Closed-walk bounds for the Γ-matrix Kitaev model on a bond-depleted triangular lattice, K = (1, 1, 1)

Spins 3/2, each with five anticommuting Hermitian matrices Γ that square to 1, sit on an infinite triangular lattice with 1/4 of its bonds removed. Its 2D cell has four sites (A1, A2, B1, B2), and B1(0,−1) is B1 shifted by (0,−1) cells. Each cell's nine bonds form three symmetry classes:
class 1, K₁ = 1: A1–A2 (making dimers)
class 2, K₂ = 1: A1–B1, A1–B2, A2–B1, A2–B2 (making squares)
class 3, K₃ = 1: A1–B1(0,−1), A1–B2(−1,1), A2–B1(1,−1), A2–B2(0,1) (making squares)
A site uses a different Γ for each of its bonds in H = Σ K ΓᵢΓⱼ. Bound the ground-state energy per site, e, without assuming a flux sector.

Bounds are rounded outwards (lower ones down, upper ones up). Gaps come from the printed bounds.

Kitaev's mapping turns H into free Majorana fermions with conserved bond signs uᵢⱼ = −uⱼᵢ = ±1. For the best signs, e = −⟨|ε|⟩/2, averaged over the eigenvalues ε of Mᵢⱼ = iKuᵢⱼ. Row sums show |ε| ≤ 5. The moments μₙ = ⟨εⁿ⟩ count closed walks, and odd loops cancel against their reverses. Let w₁, w₂, w₃, w₄, w₅, w₆ be the mean product of iu around these loops, from −1 (π flux) to 1:
w₁: A1–B2–A2(0,−1)–B1(0,−1), two squares a cell
w₂: A1–B1(0,−1)–A2(−1,0)–B2(−1,1), one square a cell
w₃: A1–B1–A2–B2, one square a cell
w₄: A1–B2–A2(0,−1)–B1(0,−1)–A2(−1,0)–B2(−1,1), four hexagons a cell
w₅: A1–B1–A2–B2–A2(0,−1)–B1(0,−1), four hexagons a cell
w₆: A1–A2–B2(0,1)–A2(0,1)–A1(0,1)–B1, two hexagons a cell
With ΣK² = 5 at A1 and 4 at B1,
  μ₂ = 9/2
  μ₄ = 73/2 + 4w₁ + 2w₂ + 2w₃
  μ₆ = 699/2 + 84w₁ + 42w₂ + 39w₃ + 12w₄ + 12w₅ + 6w₆
  μ₈ = 7273/2 + 1368w₁ + 692w₂ + 604w₃ + 352w₄ + 336w₅ + 160w₆ + 224v
where −1 ≤ v ≤ 1 averages the 48 further loops a cell that 8 steps can trace.

Cauchy–Schwarz gives e ≥ −√μ₂/2 ≥ −1.0607. An even polynomial that touches t = |ε| from above at 3/2 and 3 uses more:
  8019 + 6075t² − 432t⁴ + 16t⁶ − 13122t = (2t − 3)²(t − 3)²(99 + 36t + 4t²) ≥ 0.
Averaging gives 13122⟨|ε|⟩ ≤ 50361/2 − 384w₁ − 192w₂ − 240w₃ + 192w₄ + 192w₅ + 96w₆, which is at most 52953/2, at w₁ = −1, w₂ = −1, w₃ = −1, w₄ = 1, w₅ = 1 and w₆ = 1. So e ≥ −17651/17496 > −1.0089.

For a trial sector, take u = 1 along each bond as listed, but −1 on A1–B1, A1–B2, A2–B2 and A2–B1(1,−1), repeated in every cell. Then w₁ = −1, w₂ = −1, w₃ = −1, w₄ = 1, w₅ = 1 and w₆ = 1, and this sector has μ₄ = 57/2 and μ₆ = 429/2. Hölder's inequality gives e ≤ −√(μ₂³/μ₄)/2 ≤ −0.8940, and polynomials under |ε| of degree 8 and 60 give −0.9677 and −0.9946. An uncertified band sum is −0.9949.

Any even polynomial above |ε| on [0, 5] bounds e from below once every loop is given its worst flux. A linear program picks one of each degree, and Sturm's theorem checks it. The last two columns describe the uncertified optimum, and like the gap they use the loop relations.
degree | loop types | e ≥ | with loop relations | relative gap to −0.9946 | touches at t | w₁, w₂, w₃, w₄
2 | 0 | −1.0607 | −1.0607 | 6.6% | 2.1 | –
4 | 3 | −1.0408 | −1.0408 | 4.6% | 2.0, 5.0 | −1, −1, −1
6 | 6 | −1.0084 | −1.0084 | 1.4% | 1.5, 2.9 | −1, −1, −1, 1
8 | 25 | −1.0084 | −1.0065 | 1.2% | 1.5, 2.8, 5.0 | −1, −1, −1, 1
10 | 107 | −1.0084 | −1.0006 | 0.60% | 1.1, 2.3, 3.1 | −1, −1, −1, 1
The 3102 loop relations at degree 10 are among the linear inequalities that follow when two loops' signs fix that of a third.

The best lower bound is the table's entry for degree 10 with loop relations, from a separate polynomial that isn't printed. So −1.0006 ≤ e ≤ −0.9946. At degree 10 with the loop relations, w₁ ≥ −0.8 would force e ≥ −0.9943, so over 90% of those squares have π flux; and w₂ ≥ −0.64 would force e ≥ −0.9944, so over 82% of those squares have π flux; and w₃ ≥ −0.66 would force e ≥ −0.9943, so over 83% of those squares have π flux. Only w₁, w₂ and w₃ were tested in this way.